A Delsarte–Yudin test of the axes through an eigenspace embedding of the truncated Witt graph as a ground state of exp(−2r)/r on ℝP²¹

N = 506 undirected axes in ℝ²² act as classical particles. Two at an angle θ have the distance r = sin θ. The energy E sums exp(−2r)/r over all 127765 pairs, and E₀ is its minimum. The candidate is the axes through the vertices of the truncated Witt graph, which is distance-regular with intersection array {15, 14, 12; 1, 1, 9}, projected on the eigenspace −8 of its adjacency matrix and normalized.

Bounds are rounded outwards (lower ones down, upper ones up). Unlike other decimals, differences from a bound (also as percentages) use its printed value.

A vertex has 15, 210, 280 others at graph distances 1, 2, 3. The eigenvalue equation for the inner products t_i at distance i reads 15t₁ = −8, 1 + 14t₂ = −8t₁, t₁ + 2t₂ + 12t₃ = −8t₂, so they are −8/15, 7/30, −3/20. Their squares sum to 23 over all vertices, which confirms the dimension 506/23 = 22. For axes these inner products are squared.

Write exp(−2r)/r as f(t), with t = cos²θ. The zonal polynomials of ℝP²¹ are P₁ = (22t − 1)/21, P₂ = (208t² − 48t + 1)/161, P₃ = (1456t³ − 728t² + 78t − 1)/805, P₄ = (8704t⁴ − 7168t³ + 1680t² − 112t + 1)/3105, P₅ = (330752t⁵ − 391680t⁴ + 152320t³ − 22400t² + 1050t − 7)/70035, … Decimals are calculated from unrounded values, and then rounded.
t | partners n | f | P₁ | P₂ | P₃ | P₄ | P₅
9/400 | 280 | 0.1400167 | −101/4200 | 11/70000 | 0.00050066 | −0.00024120 | 9.8830×10⁻⁵
49/900 | 210 | 0.1470765 | 89/9450 | −2194/354375 | 0.0016444 | −0.00038591 | 7.2355×10⁻⁵
64/225 | 15 | 0.2177381 | 169/675 | 1313/50625 | −0.0052254 | −0.00093962 | 0.00052345
So E/N = ½ Σ n f = 36.67841. The candidate's structure factors S_k = 1 + Σ n P_k are S₁ = 0, S₂ = 299/2250, S₃ = 1.4071, S₄ = 0.83733, S₅ = 1.0507, so it's a 1-design. Any configuration's S_k are sums of squares, and for h = Σ c_k P_k,
2E/N = 506c₀ − h(1) + Σ n (f − h) + Σ_(k≥1) c_k S_k.
A bound needs h ≤ f and c₁, c₂, … ≥ 0.

Interpolating f at its own 9/400, 9/400, 49/900, 49/900, 64/225, 64/225 gives Newton coefficients 0.1400167, 0.2132388, 0.2430421, 0.2524453, 0.3318212, 0.4336061, and h = 0.1461297 + 0.2607722 P₁ + 0.3130617 P₂ + 0.3117784 P₃ + 0.2337447 P₄ + 0.09181381 P₅. It proves E₀/N ≥ 36.2921, and misses the candidate by (c₂S₂ + c₃S₃ + c₄S₄ + c₅S₅)/2 ≈ 0.386.

In an ideal 2-design, the 505 partners would have Σt = 22, Σt² = 15/8. Radau quadrature puts them at 0 and the root of 176t − 15, that is at 0, 0.0852, with weights 246.87, 258.13. Let h touch f nearby. The divided differences of f at 0, 1/10, 1/10 are
order 0: 0.1353353, 0.1580749, 0.1580749
order 1: 0.2273961, 0.254445
order 2: 0.2704884
Newton's products expand as
t = 1/22 + (21/22) P₁
t(t − 1/10) = 1/880 + (357/2860) P₁ + (161/208) P₂
So h = 0.1459788 + 0.2508237 P₁ + 0.2093684 P₂. The slack f − h = t(t − 1/10)² f⁽³⁾(ξ)/6 is nonnegative, like every derivative of f. Hence E₀/N ≥ (506c₀ − h(1))/2 ≈ (506 × 0.1459788 − 0.6061709)/2, and
36.6295 ≤ E₀/N ≤ 36.6785.

These bounds differ by 0.0490, which is 22% of the 0.220 saved over random positions. Of the slack, 10.5% comes from t = 9/400, 6.8% from t = 49/900, 54.2% from t = 64/225 and 28.5% from S₂.

Lower degrees give 36.51 (degree 1, contacts at 0.044).